Ground-state conditions that use the Hamiltonian: 8 electrons in 6 orbitals of cis-dichloroethylene with its C3–Cl4 bond stretched to 2.40 Å

cis-dichloroethylene (C₂H₂Cl₂, SMILES Cl/C=C\Cl, with its heavy atoms numbered from the left), with its C3–Cl4 bond stretched from 1.71 to 2.40 Å. It lies in the xy plane. Bond lengths in Å: C2–C3 1.33. We keep 8 electrons in 6 localized RHF/6-31G orbitals, and freeze the other 40. Filled in the mean field: 1 = πz(C2–C3), 2 = p(Cl4), 3 = pz(Cl4), 4 = σ(C3–Cl4). Empty: 5 = σ*(C3–Cl4), 6 = πz*(C2–C3).

H = Σ h_pq E_pq + ½ Σ (pq|rs)(E_pq E_rs − δ_qr E_ps), where E_pq = a_p†a_q + b_p†b_q, and a and b annihilate up and down electrons. Our bounds are for this finite model, defined by these rounded integrals, with h_pq = h_qp, (pq|rs) = (qp|rs) = (rs|pq) and all others zero. All energies are in millihartree.
h11 = −2204, h22 = −2980, h33 = −2978, h44 = −3001, h55 = −2596, h66 = −1904, h13 = −25, h16 = 227, h24 = 7, h25 = 2, h36 = −49, h45 = 223
(11|11) = 464, (11|22) = 180, (11|33) = 181, (11|44) = 276, (11|55) = 362, (11|66) = 468, (22|22) = 524, (22|33) = 465, (22|44) = 388, (22|55) = 322, (22|66) = 181, (33|33) = 523, (33|44) = 387, (33|55) = 322, (33|66) = 182, (44|44) = 448, (44|55) = 424, (44|66) = 279, (55|55) = 497, (55|66) = 371, (66|66) = 491
(13|13) = 1, (14|14) = 8, (15|15) = 13, (16|16) = 143, (23|23) = 29, (24|24) = 21, (25|25) = 12, (34|34) = 21, (35|35) = 12, (36|36) = 2, (45|45) = 136, (46|46) = 9, (56|56) = 16
(11|13) = −2, (11|16) = −3, (11|24) = −3, (11|36) = −14, (11|45) = 103, (22|13) = 1, (22|16) = −26, (22|25) = −1, (22|36) = 18, (22|45) = −108, (33|13) = 1, (33|16) = −27, (33|25) = −1, (33|36) = 22, (33|45) = −108, (44|13) = 5, (44|16) = −62, (44|24) = −1, (44|36) = 6, (44|45) = −17, (55|13) = 4, (55|16) = −95, (55|36) = −1, (55|45) = 77, (66|13) = −3, (66|16) = 8, (66|24) = −2, (66|36) = −15, (66|45) = 107
(13|16) = −7, (13|45) = 2, (14|15) = 9, (14|34) = 3, (14|46) = −7, (14|56) = −10, (15|34) = 2, (15|46) = −9, (15|56) = −13, (16|24) = −3, (16|36) = −3, (16|45) = −41, (23|26) = 2, (24|25) = −15, (34|35) = −15, (34|46) = −2, (34|56) = −4, (35|46) = −1, (36|45) = −12, (46|56) = 11

We want to raise a lower bound on the energy E of the lowest singlet by using that it is an eigenstate, and not just any state. The variational 2-RDM (two-electron reduced density matrix) lower bound, or bootstrap, is a semidefinite program. Its unknowns are the one- and two-body moments (expectation values), and it minimizes ⟨H⟩ under conditions that the true state meets. The moments that it finds, the minimizer, need not be those of any state. They can be taken real, and averaged over spin rotations and the changes of orbitals' signs that leave H unchanged. They obey the sum rules ⟨N⟩ = 8, ⟨E_pq N⟩ = 8⟨E_pq⟩ and ⟨S²⟩ = 0, with ⟨b_p†a_q S₊⟩ = 0 since S₊ = Σ a_p†b_p annihilates a singlet. The usual conditions are ⟨O†O⟩ ≥ 0 for every O that removes two electrons (the P condition), adds two (Q) or moves one (G), and each splits into a singlet and a triplet block by the spin of O. We first tried the removal, attachment and spin-flip conditions below on top of P, Q and G, with thresholds just under the exact ones, but together they closed under 1% of the gap. So, to give them more to do, we start with P and Q alone. At each step we try further conditions, going on to larger ones, up to a limit, if none gains much. We shortlist them by their results, and from that list keep the cheapest that gains at least half as much as the best.

For orbital 1, say, α1 = a1†a1, β1 = b1†b1, α1′ = 1 − α1, n1 = E11, m1 = 2 − n1, S1 is its spin, and z1, s1 and d1 project on zero, single and double occupation. A configuration lists the number of electrons in each orbital. The upper bound comes from a trial state, here the lowest singlet eigenvector, at −13080.489. Its main configurations, with their weights rounded down, are 222200 91.5%, 022202 3.9%, 222020 3.3%, 122111 0.51%, 222110 0.29%, 022022 0.16%. Numbers are computed in floating point unless they are called proved. Proved bounds are rounded outwards. Unproved energies and gains can be off by 1 in their last digit, as we round them so that they add up. Working uses the printed numbers, an expectation value given without working uses the unrounded moments, and a 0 may be a small number rounded.

If O takes the state into sectors whose energies are all at least E + Δ, then ⟨O†[H, O]⟩ ≥ Δ⟨O†O⟩. With O a combination of single annihilators (removal) or creators (attachment), this is a matrix condition on the two-body moments, as in the extended Koopmans theorem. For spin flips, O is a combination of the a_p†b_q, and we add the same inequality for O†, which cancels the three-body terms.

We need proved thresholds Δ. The trial state proves E ≤ −13080.488, and P, Q and G prove these bounds on the neighbouring sectors, all rounded outwards.
Removing an electron gives a doublet, at least −12678.231. So removal energies are at least −12678.231 − (−13080.488) ≥ 402.
Adding an electron gives a doublet, at least −12994.094. So attachment energies are at least −12994.094 − (−13080.488) ≥ 86.
Flipping a spin gives a triplet, at least −12968.268. So spin-flip energies are at least −12968.268 − (−13080.488) ≥ 112.

Step 1. P and Q give −13148.887, which leaves a gap of 68.398. We show a few of the moments, rounded, in units of 10⁻³. We mostly pick ones that differ a lot from the trial state's, or that a test below depends on.
moment | meaning | trial state | minimizer
m4 | holes in σ(C3–Cl4) | 80 | 168
m1m4 | holes in πz(C2–C3) times holes in σ(C3–Cl4) | 12 | 289
m1n5 | holes in πz(C2–C3) times electrons in σ*(C3–Cl4) | 13 | 319
m4n6 | holes in σ(C3–Cl4) times electrons in πz*(C2–C3) | 13 | 320
E54² | a pair from σ(C3–Cl4) to σ*(C3–Cl4) | −368 | −578
E51E64 | electrons from πz(C2–C3) to σ*(C3–Cl4) and from σ(C3–Cl4) to πz*(C2–C3) | 36 | −599
E61E54 | electrons from πz(C2–C3) to πz*(C2–C3) and from σ(C3–Cl4) to σ*(C3–Cl4) | 101 | 1021
Against the trial state, the minimizer changes the terms of H that move no electrons by +65.07. Among the others, it saves most on moving two electrons from πz(C2–C3) and σ(C3–Cl4) to σ*(C3–Cl4) and πz*(C2–C3) (−64.08), then a pair from σ(C3–Cl4) to σ*(C3–Cl4) (−28.51), then a pair from πz(C2–C3) to πz*(C2–C3) (−28.21).
With K = n5 + n6 electrons excited, ⟨K(K − 1)⟩/⟨K⟩ would be 1 for double excitations alone. It is 1.07 in the trial state and 2.90 in the minimizer, whose excitations come in larger bunches.

The largest Δ at which each condition holds in the trial state is 451 for removal, 96 for attachment and 171 for spin flips, and in the minimizer 399, 30 and 52. That leaves out the eigenvectors of the right-hand side's matrix with eigenvalues under 0.0001.

At each step we search separately for broken removal, attachment and spin-flip inequalities, and reserve up to two numbered tests for them in this step, and up to one in each later step, even if other kinds of test promise more. To find the other numbered tests, we scan thousands of simple inequalities at the minimizer, and pick a few that it breaks, favouring short ones with a large estimated gain.

(1) This tests the energy of adding an electron to σ(C3–Cl4) and σ*(C3–Cl4), with O = 3 a4† − 2 a5†. We write out the commutator's largest terms, with the moments as plain numbers, and add the others last.
⟨O†[H, O]⟩ = ⟨2224 m4n5 − 3732.5 m4 − 704 E54² − 4134 z4 + 358 + 930.75 m4n6 − 928.5 m1m4 + …⟩ = 2224(0.3206) − 3732.5(0.1682) − 704(−0.5776) − 4134(0.0905) + 358 + 930.75(0.3198) − 928.5(0.2894) + (−317.26) ≈ 187.4
⟨O†O⟩ = ⟨4 + (9/2) m4 − 2 n5 + 6 E54⟩ = 5.1203
With Δ = 86, ⟨O†[H, O]⟩ − Δ⟨O†O⟩ = 187.4 − 86(5.1203) ≈ −252.95, which is impossible. The trial state gives 48.09. Mixing in 252.95/301.04 ≈ 84% of the trial state would repair it, so alone it can close at most that much of the gap.

Erdahl's T2 condition is ⟨O†O + OO†⟩ ≥ 0 for any sum O of products of a creator followed by two annihilators. The three-body terms cancel.
(2) This tests the amplitude for moving a pair from σ(C3–Cl4) to σ*(C3–Cl4) with the T2 operators u = b4†a1a4, v = b5†a4a6 and w = b4†a5a6, writing (u,v) for ⟨u†v + vu†⟩.
(u,u) = ⟨α1α4β4′ + α1′α4′β4⟩ = ⟨½ m4 − z4 + ⅔ S1·S4⟩ = ½(168) − 91 + ⅔(22) ≈ 7.7
(v,v) = ⟨α4β5′α6 + α4′β5α6′⟩ = ⟨½ n6 + ¼ m4n5 − ¼ m4n6 − ¼ n5n6 + ⅓ S4·S5 + ⅓ S4·S6 + ⅓ S5·S6⟩ = ½(160) + ¼(321) − ¼(320) − ¼(292) + ⅓(−12) + ⅓(0) + ⅓(21) = 10.25
(w,w) = ⟨β4′α5α6 + β4α5′α6′⟩ = ⟨1 − ½ m4 − ½ n5 − ½ n6 + ¼ m4n5 + ¼ m4n6 + ¼ n5n6 + ⅓ S4·S5 + ⅓ S4·S6 + ⅓ S5·S6⟩ = 1000 − ½(168) − ½(169) − ½(160) + ¼(321) + ¼(320) + ¼(292) + ⅓(−12) + ⅓(0) + ⅓(21) ≈ 988
(u,v) = ⟨a6†b4†b5a1⟩ = ⟨⅙ E41E65 + ⅓ E61E45⟩ = ⅙(2) + ⅓(−2) ≈ −0.3
(u,w) = ⟨a5†a6†a4a1⟩ = ⟨⅙ E51E64 − ⅙ E61E54⟩ = ⅙(−599) − ⅙(1021) = −270
(v,w) = ⟨−a5†b5†b4a4⟩ = ⟨−½ E54²⟩ = −½(−578) = 289
For O = 3u − 3v + w, (O,O) = 9(7.7) + 9(10.25) + 988 − 18(−0.3) + 6(−270) − 6(289) ≈ −2199, which is impossible. The trial state gives 497. So alone it can close at most 2199/2696 ≈ 82% of the gap.

T1 is like T2, but for products of three annihilators. T2′ extends T2 by letting each of its two squares add its own single annihilators, on any of the same orbitals, to O. Braces limit O to some orbitals. Three sets in braces give the orbitals for each of O's three factors. Doublet or quartet limits O to that spin.
A condition's cost is its number of Lagrange multipliers: one for an equation or inequality, and r(r + 1)/2 for each spin block with r rows, which makes 2034 for P, Q and G. Its least eigenvalue is that of its matrix at the current minimizer, in the moments' units, with a row for each distinct product of operators. Its gain is the rise in the bound when we add it and solve again.
To search for good orbitals for a type of condition, we estimate the gains of many choices, solve with up to three of the most promising, and list the best. Other candidates may just take the orbitals of a numbered test. In all we solve with 13 conditions, and list 9.
condition | cost | least eigenvalue | gain
(1) alone | 1 | – | 10.456
(2) alone | 1 | – | 33.123
quartet T1 on {1,2,3,4} | 10 | 915 | 0.000
attachment energies ≥ 86 | 21 | – | 10.576
removal energies ≥ 402 | 21 | – | 0.009
T2′ on {1,4,6}†{5}{1,5} | 159 | −169 | 34.679
singlet G | 666 | −412 | 63.607
triplet G | 666 | −32 | 1.494
spin-flip energies ≥ 112 | 666 | – | 0.701
We keep (2) alone, and the gap falls to 35.275.

Step 2.
moment | meaning | trial state | minimizer
n5 | electrons in σ*(C3–Cl4) | 81 | 123
n6 | electrons in πz*(C2–C3) | 89 | 191
n5n6 | electrons in σ*(C3–Cl4) times electrons in πz*(C2–C3) | 13 | 180
E51E64 | electrons from πz(C2–C3) to σ*(C3–Cl4) and from σ(C3–Cl4) to πz*(C2–C3) | 36 | −373
E61E54 | electrons from πz(C2–C3) to πz*(C2–C3) and from σ(C3–Cl4) to σ*(C3–Cl4) | 101 | 692
⟨K(K − 1)⟩/⟨K⟩ is 1.93, against 1.07 in the trial state.

(3) This tests the energy of flipping a spin in σ(C3–Cl4) and σ*(C3–Cl4), with O = a4†b4 + a5†b5.
⟨[O†, [H, O]]⟩ = ⟨24 E51E64 + 12 E61E54 + (52/3) E61n5 − (44/3) E54n6 + (104/3) E51E65 + (40/3) E61E45 − 20 E54m3 + …⟩ = 24(−0.3733) + 12(0.6924) + (52/3)(0.0901) − (44/3)(−0.1054) + (104/3)(−0.0399) + (40/3)(−0.0868) − 20(−0.0533) + (−1.02) ≈ −0.04
⟨O†O + OO†⟩ = ⟨m4 + n5 − 2 z4 − 2 d5 + (8/3) S4·S5⟩ = 0.0654
With Δ = 112, ⟨[O†, [H, O]]⟩ − Δ⟨O†O + OO†⟩ = −0.04 − 112(0.0654) ≈ −7.36, which is impossible. The trial state gives 2.09. So alone it can close at most 7.36/9.45 ≈ 78% of the gap.

(4) This tests the amplitude for moving two electrons from πz(C2–C3) and σ(C3–Cl4) to σ*(C3–Cl4) and πz*(C2–C3) with the T1 operators u = a1a5b6, v = b1a5a6 and w = a1b1a4.
(u,u) = ⟨α1α5β6 + α1′α5′β6′⟩ = ⟨½ m1 − ¼ m1n5 − ¼ m1n6 + ¼ n5n6 + ⅓ S1·S5 − ⅓ S1·S6 − ⅓ S5·S6⟩ = 4
(v,v) = ⟨β1α5α6 + β1′α5′α6′⟩ = ⟨½ m1 − ¼ m1n5 − ¼ m1n6 + ¼ n5n6 − ⅓ S1·S5 − ⅓ S1·S6 + ⅓ S5·S6⟩ = 6
(w,w) = ⟨α1β1α4 + α1′β1′α4′⟩ = ⟨1 − m1 − ½ m4 + z1 + ½ m1m4⟩ = 944
(u,v) = ⟨−a1†b6†b1a6⟩ = ⟨⅔ S1·S6⟩ = 0
(u,w) = ⟨−a5†b6†b1a4⟩ = ⟨−⅙ E51E64 − ⅓ E61E54⟩ = −169
(v,w) = ⟨−a5†a6†a4a1⟩ = ⟨−⅙ E51E64 + ⅙ E61E54⟩ = 178
For O = 4u − 4v + w, (O,O) = 16(4) + 16(6) + 944 − 32(0) + 8(−169) − 8(178) = −1672, which is impossible. The trial state gives 618.

The stability condition is ⟨[O†, [H, O]]⟩ ≥ 0 for every combination O of the E_pq, which keeps N and S and so can't lower the energy.
We solve with 15 conditions, and list 11.
condition | cost | least eigenvalue | gain
(3) alone | 1 | – | 0.899
(4) with any coefficients | 6 | −55 | 8.891
quartet T1 on {1,2,3,4} | 10 | 889 | 0.000
removal energies ≥ 402 | 21 | – | 0.000
attachment energies ≥ 86 | 21 | – | 3.671
T1 on {1}{1,5}{4,6} | 24 | −55 | 9.071
T2′ on {1,5}†{1}{4,6} | 146 | −131 | 11.378
triplet G | 666 | −23 | 3.562
spin-flip energies ≥ 112 | 666 | – | 2.029
singlet G | 666 | −213 | 30.484
stability condition | 666 | – | 0.000
The last addition has raised the gain of triplet G from 1.494 to 3.562. We keep singlet G, and the gap falls to 4.791.

Step 3. The unit is now 10⁻⁴.
moment | meaning | trial state | minimizer
m1n5 | holes in πz(C2–C3) times electrons in σ*(C3–Cl4) | 130 | 1273
m4n6 | holes in σ(C3–Cl4) times electrons in πz*(C2–C3) | 132 | 1272
S1·S5 | spin correlation of πz(C2–C3) and σ*(C3–Cl4) | 10 | 89
E54m1 | an electron from σ(C3–Cl4) to σ*(C3–Cl4), times holes in πz(C2–C3) | 41 | −58
E51E64 | electrons from πz(C2–C3) to σ*(C3–Cl4) and from σ(C3–Cl4) to πz*(C2–C3) | 356 | 2716
⟨K(K − 1)⟩/⟨K⟩ is 2.36, against 1.07 in the trial state.

(5) This tests the energy of flipping a spin in πz(C2–C3) and σ(C3–Cl4), with O = a1†b1 + a4†b4.
⟨[O†, [H, O]]⟩ = ⟨−(128/3) E51E64 + (128/3) E61E54 + (328/3) E61E45 + (164/3) E41E65 + (1088/3) S4·S5 − 77 E54n5 + (1144/3) S1·S6 + …⟩ = −(128/3)(0.2716) + (128/3)(0.1116) + (328/3)(−0.0435) + (164/3)(0.0382) + (1088/3)(−0.0054) − 77(−0.0192) + (1144/3)(−0.0028) + 1.73 ≈ −9.31
⟨O†O + OO†⟩ = ⟨m1 + m4 − 2 z1 − 2 z4 + (8/3) S1·S4⟩ = −0.0124
With Δ = 112, ⟨[O†, [H, O]]⟩ − Δ⟨O†O + OO†⟩ = −9.31 − 112(−0.0124) ≈ −7.92, which is impossible. The trial state gives 1.36. So alone it can close at most 7.92/9.28 ≈ 85% of the gap.

(6) The spin of σ*(C3–Cl4) can couple to πz(C2–C3) only while that holds one electron, and S1·S5 is −¾ in a singlet and ¼ in a triplet. So S1·S5 ≤ ¼ s1.
⟨¼ s1 − S1·S5⟩ = ¼(22) − 89 = −83.5, which is impossible. The trial state gives 4.6.

We solve with 13 conditions, and list 10.
condition | cost | least eigenvalue | gain
(5) alone | 1 | – | 0.979
(6) alone | 1 | – | 0.907
quartet T1 on {1,2,3,4} | 10 | 9391 | 0.000
removal energies ≥ 402 | 21 | – | 0.000
attachment energies ≥ 86 | 21 | – | 0.000
(6) for every choice of orbitals | 30 | – | 0.921
T2′ on {1,6}†{5}{4,5} | 108 | −195 | 2.899
T2′ on {1,5}†{1}{4,6} | 146 | −129 | 2.441
spin-flip energies ≥ 112 | 666 | – | 1.089
triplet G | 666 | −482 | 2.712
The last addition has cut the gain of attachment energies ≥ 86 from 3.671 to 0.000. We keep T2′ on {1,6}†{5}{4,5}, and the gap falls to 1.892.

Step 4. The unit is now 10⁻⁵.
moment | meaning | trial state | minimizer
m2 | holes in p(Cl4) | 27 | 123
z2 | p(Cl4) empty | 11 | 26
m1n5 | holes in πz(C2–C3) times electrons in σ*(C3–Cl4) | 1300 | 4397
n5n6 | electrons in σ*(C3–Cl4) times electrons in πz*(C2–C3) | 1310 | 4052
E51E64 | electrons from πz(C2–C3) to σ*(C3–Cl4) and from σ(C3–Cl4) to πz*(C2–C3) | 3556 | 9481
Against the trial state, the minimizer changes the terms of H that move no electrons by +2.15. Among the others, it saves most on moving two electrons from πz(C2–C3) and σ(C3–Cl4) to σ*(C3–Cl4) and πz*(C2–C3) (−2.78), then a pair from πz(C2–C3) to σ*(C3–Cl4) (−0.84).
⟨K(K − 1)⟩/⟨K⟩ is 1.37, against 1.07 in the trial state.

(7) This tests the energy of adding an electron to p(Cl4), with O = a2†.
⟨O†[H, O]⟩ = ⟨158 m2n5 − 220 m2 − 6 E52² − 524 z2 − 10.5 E42² − 90 m1m2 + 15 E42E52 + …⟩ = 158(0.002093) − 220(0.001233) − 6(−0.031558) − 524(0.000264) − 10.5(0.006145) − 90(0.000333) + 15(0.001374) + 0.0026 ≈ 0.0392
⟨O†O⟩ = ⟨½ m2⟩ = 0.000617
With Δ = 86, ⟨O†[H, O]⟩ − Δ⟨O†O⟩ = 0.0392 − 86(0.000617) ≈ −0.0139, which is impossible. The trial state gives 0.04. So alone it can close at most 0.0139/0.0539 ≈ 26% of the gap.

(8) This tests the amplitude for moving two electrons from πz(C2–C3) and σ(C3–Cl4) to σ*(C3–Cl4) and πz*(C2–C3) with the T2 operators u = b5†a1a6, v = b5†a4a5, w = b1†a1a4 and x = b1†a5a6.
(u,u) = ⟨α1β5′α6 + α1′β5α6′⟩ = ⟨½ n6 + ¼ m1n5 − ¼ m1n6 − ¼ n5n6 + ⅓ S1·S5 + ⅓ S1·S6 + ⅓ S5·S6⟩ = 60
(v,v) = ⟨α4α5β5′ + α4′α5′β5⟩ = ⟨½ n5 − d5 + ⅔ S4·S5⟩ = 211
(w,w) = ⟨α1β1′α4 + α1′β1α4′⟩ = ⟨½ m1 − z1 + ⅔ S1·S4⟩ = 80
(x,x) = ⟨β1′α5α6 + β1α5′α6′⟩ = ⟨1 − ½ m1 − ½ n5 − ½ n6 + ¼ m1n5 + ¼ m1n6 + ¼ n5n6 + ⅓ S1·S5 + ⅓ S1·S6 + ⅓ S5·S6⟩ = 92879
(u,v) = ⟨a1†a6†a5a4⟩ = ⟨⅙ E14E65 − ⅙ E64E15⟩ = 43
(u,w) = ⟨−a6†b1†b5a4⟩ = ⟨−⅙ E14E65 − ⅓ E64E15⟩ = −156
(u,x) = ⟨−a5†b5†b1a1⟩ = ⟨−½ E51²⟩ = 4371
(v,w) = ⟨a1†b5†b1a5⟩ = ⟨−⅔ S1·S5⟩ = −128
(v,x) = ⟨a6†b5†b1a4⟩ = ⟨⅓ E51E64 + ⅙ E61E54⟩ = 5186
(w,x) = ⟨a5†a6†a4a1⟩ = ⟨⅙ E51E64 − ⅙ E61E54⟩ = −445
For O = 15u + 14v + 6w − x, (O,O) = 225(60) + 196(211) + 36(80) + 92879 + 420(43) + 180(−156) − 30(4371) + 168(−128) − 28(5186) − 12(−445) = −151907, which is impossible. The trial state gives 40578. So alone it can close at most 151907/192485 ≈ 79% of the gap.

We solve with 20 conditions, and list 12.
condition | cost | least eigenvalue | gain
(7) alone | 1 | – | 0.000
(8) alone | 1 | – | 0.318
(8) with any coefficients | 10 | −378 | 0.320
removal energies ≥ 402 | 21 | – | 0.000
attachment energies ≥ 86 | 21 | – | 0.003
T2′ on {5}†{6}{1,6} | 46 | −35 | 0.006
quartet T1 on {1,2,3,4,5} | 55 | 103 | 0.000
T2′ on {4,6} | 81 | −124 | 0.008
T1 on {1,4,5,6} | 220 | −489 | 0.824
T2′ on {1,4}†{5,6}{4,5,6} | 321 | −380 | 0.694
triplet G | 666 | −1179 | 0.490
spin-flip energies ≥ 112 | 666 | – | 0.064
We keep T1 on {1,4,5,6}, and the gap falls to 1.068.

Step 5.
moment | meaning | trial state | minimizer
z2 | p(Cl4) empty | 11 | 42
m1n5 | holes in πz(C2–C3) times electrons in σ*(C3–Cl4) | 1300 | 2126
m4n5 | holes in σ(C3–Cl4) times electrons in σ*(C3–Cl4) | 15141 | 15634
n5n6 | electrons in σ*(C3–Cl4) times electrons in πz*(C2–C3) | 1310 | 2177
E51E64 | electrons from πz(C2–C3) to σ*(C3–Cl4) and from σ(C3–Cl4) to πz*(C2–C3) | 3556 | 6322

(9) An odd number of electrons in σ*(C3–Cl4) leaves a net spin. With Y = n5 − 1 and T = 2 S2 + S5, Y + 2Tz is odd, so its square is at least 1, and averaging over rotations gives 3Y² + 4T² ≥ 3.
⟨Y²⟩ = ⟨1 − n5 + 2 d5⟩ = 100000 − 8476 + 2(3776) = 99076
⟨T²⟩ = ⟨3 s2 + ¾ s5 + 4 S2·S5⟩ = 3(12) + ¾(924) + 4(−28) = 617
⟨3Y² + 4T² − 3⟩ = 3(99076) + 4(617) − 300000 = −304, which is impossible. The trial state gives 5.5.

(10) X = n5 − m4, the electrons in σ(C3–Cl4) and σ*(C3–Cl4) less 2, takes integer values, so X² ≥ X.
⟨X⟩ = ⟨n5 − m4⟩ = 8476 − 8167 = 309
⟨X²⟩ = ⟨m4 + n5 + 2 z4 + 2 d5 − 2 m4n5⟩ = 8167 + 8476 + 2(3655) + 2(3776) − 2(15634) = 237
⟨½X(X − 1)⟩ = ½(237) − ½(309) = −36, which is impossible. The trial state gives 45. So alone it can close at most 36/81 ≈ 44% of the gap.

We can ask that a few orbitals have a positive reduced density matrix, with only the electron numbers and spins that the other orbitals can complete. Its higher moments are new unknowns, shared with any other condition on those orbitals. A density matrix has a row for each allowed state. Higher moments are chosen to make the least eigenvalue as large as possible, even where kept conditions share them.
We solve with 17 conditions, and list 12.
condition | cost | least eigenvalue | gain
(10) alone | 1 | – | 0.010
density matrix of {4,5} | 15 | −4.5 | 0.010
removal energies ≥ 402 | 21 | – | 0.000
attachment energies ≥ 86 | 21 | – | 0.004
(9) for every choice of orbitals | 30 | – | 0.009
quartet T1 | 210 | 0.06 | 0.000
T2′ on {4,5,6}†{1}{1,3,4} | 346 | −112 | 0.175
density matrices of {1,3,6}, {2,3,5}, {2,4,5} and {2,5,6} | 364 | −7.1 | 0.108
triplet G | 666 | −512 | 0.234
spin-flip energies ≥ 112 | 666 | – | 0.000
T2 on {1,4,5}†{1,6}{1,3,4,6} | 786 | −93 | 0.219
T1 on {1,3,4,5,6} | 875 | −125 | 0.348
We keep T2′ on {4,5,6}†{1}{1,3,4}, and the gap falls to 0.893.

How much does the threshold matter? The least attachment energy, from the sectors' lowest eigenvalues, is 88.3. We impose the attachment condition with several thresholds, valid or not.
Δ | bound at the start | with our other additions
−114 | −13148.887 | −13081.382
86 | −13138.311 | −13081.382
101 | −13130.789 | −13081.305
116 | −13120.098 | −13079.425
196 | over 100 above the trial state | over 100 above the trial state
From Δ = 116 on, a result lies above the trial state's −13080.489. So a threshold that is only guessed can give a false bound.

Our five additions cost 1341. Leaving out each addition in turn would lose 0.000, 6.703, 0.018, 0.573 and 0.175. So (2) could now be dropped. For comparison, P, Q and G leave 2.079 alone, or 0.053 with all of T2′.

For the conditions that we kept, the Lagrange multipliers write H as a constant plus terms with nonnegative expectation values (a sum-of-squares certificate, too long to print). Rounding them and the trial state, checking in exact arithmetic and rounding the result outwards proves −13081.383 ≤ E ≤ −13080.488.
Evaluating the certificate in the trial state shows where the remaining gap is, rounded so as to add up: 0.018 in P, 0.227 in Q, 0.341 in singlet G, 0.044 in T2′ on {1,6}†{5}{4,5}, 0.124 in T1 on {1,4,5,6} and 0.139 in T2′ on {4,5,6}†{1}{1,3,4}. The other condition has under 0.001.